Free energy of a spin-1/2 Heisenberg cluster of seven sites

Quantum spins a, b, c, d, e, f, g of size 1/2 have H = ΣJ S·S′ = −2 (a·b + b·c + d·e) + a·d + a·e + c·d + c·e + d·g + e·f. With ħ and Boltzmann's constant 1, bound F = −T ln Z at T = 1.

Bounds are rounded outwards (lower ones down, upper ones up), and the gaps between them come from the printed numbers.

There are 2⁷ = 128 states. With X = S(S + 1) = 3/4, the means mₙ of Hⁿ over them are m₁ = 0, m₂ = ΣJ²XX′/3 = (3×4×(3/4)² + 6×(3/4)²)/3 = 27/8 and, with two triangles, ade and cde, m₃ = (2/3)ΣΠ(JX) − ΣJ³XX′/6 = (2/3)(−2×27/32) − (−81/8)/6 = 9/16. Exact integer traces give the next ones as 471/16, 315/32, 5217/16, 37527/256.

Adding angular momenta, −2 b·(a + c) ≥ −1, d·(a + c + g) ≥ −5/4, e·(a + c + f) ≥ −5/4 and −2 d·e ≥ −1/2, so H ≥ −4. Likewise −2 b·(a + c) ≤ 2, d·(a + c + g) ≤ 3/4, e·(a + c + f) ≤ 3/4 and −2 d·e ≤ 3/2, so H ≤ 5.

Z/128 is the mean over the spectrum of φ(x) = exp(−x), whose derivatives alternate in sign. A Gauss, Radau or Lobatto rule replaces the spectrum by a few weighted nodes with the same first K moments. It fixes none, one or both of those two ends as nodes, and the others are the roots of an orthogonal polynomial. By Hermite's remainder it overestimates Z if it has a node at −4, and otherwise underestimates it.
K = 2: Radau gives (27/155) φ(−4) + (128/155) φ(27/32) ≈ 9.511 + 0.355, so F ≥ −7.142.
   Radau gives (200/227) φ(−27/40) + (27/227) φ(5) ≈ 1.730 + 0.001, so F ≤ −5.400.
K = 3: Lobatto gives (499/4436) φ(−4) + 0.8254 φ(45/266) + (319/5140) φ(5) ≈ 6.142 + 0.697 + 0.0004, so F ≥ −6.775.
   Gauss, from the roots of 24x² − 4x − 81, gives 0.5227 φ((1 − √487)/12) + 0.4773 φ((1 + √487)/12) ≈ 3.025 + 0.070, so F ≤ −5.981.
K = 4: Radau, from the roots of 3828x² − 6766x − 7749, gives 0.064180 φ(−4) + 0.63816 φ(−0.7912) + 0.29766 φ(2.559) ≈ 3.504 + 1.408 + 0.023, so F ≥ −6.449.
   Radau, from the roots of 5988x² + 6662x − 15039, gives 0.369924 φ(−2.23585) + 0.5993 φ(1.123) + 0.03078 φ(5) ≈ 3.460 + 0.195 + 0.0002, so F ≤ −6.148.
K = 5: Lobatto, from the roots of 108242x² − 68974x − 239811, gives 0.05024 φ(−4) + 0.52621 φ(−1.2036) + 0.4063 φ(1.841) + 0.01729 φ(5) ≈ 2.743 + 1.753 + 0.064 + 0.0001, so F ≥ −6.370.
   Gauss, from the roots of 27576x³ − 4668x² − 239746x + 243, gives 0.1997 φ(−2.866) + 0.6118 φ(0.001014) + 0.1885 φ(3.034) ≈ 3.508 + 0.611 + 0.009, so F ≤ −6.269.
K = 6: Radau, from the roots of x³ − 1.757x² − 5.887x + 3.223, gives 0.032824 φ(−4) + 0.2989 φ(−1.998) + 0.52442 φ(0.4950) + 0.14383 φ(3.260) ≈ 1.792 + 2.204 + 0.320 + 0.006, so F ≥ −6.316.
   Radau, from the roots of x³ + 0.85647x² − 7.5528x − 2.5674, gives 0.15951 φ(−3.0542) + 0.5799 φ(−0.3323) + 0.2522 φ(2.530) + 0.008349 φ(5) ≈ 3.382 + 0.808 + 0.020 + 6×10⁻⁵, so F ≤ −6.289.

Twenty traces took <0.01 s. Gaps are relative to −T ln 128 − F, which is 1.45 at the last row's midpoint, and K = 11 is skipped.
K | F ≥ | F ≤ | gap
6 | −6.316 | −6.289 | 1.9%
7 | −6.3081 | −6.3014 | 0.46%
8 | −6.3044 | −6.3030 | 0.097%
9 | −6.30404 | −6.30376 | 0.019%
10 | −6.303854 | −6.303814 | 0.0028%
12 | −6.30383522 | −6.30383447 | 5.2×10⁻⁵%
For the lower bound at K = 6, the bond-by-bond floor −6 gives −6.353, and the floor −3.76 from a certified diagonalization gives −6.312.

The susceptibility has χT = tr M²e^(−H/T)/Z, with M = ΣSᶻ. The same rules bound that trace, on the spectrum weighted by M², and it is divided by the opposite bound on Z. The mean of M² over all states is ΣX/3 = 7/4, that of M²H is (2/9)ΣJXX′ = 0, and higher powers of H give 137/32, 75/64, 2135/64, 1605/128. With K = 12:
T | F ≥ | F ≤ | χT ≥ | χT ≤
4 | −19.822 | −19.821 | 1.701 | 1.702
2 | −10.504 | −10.503 | 1.576 | 1.577
1 | −6.304 | −6.303 | 1.296 | 1.297
1/2 | −4.690 | −4.689 | 1.081 | 1.083
1/4 | −4.15 | −4.13 | 1.09 | 1.20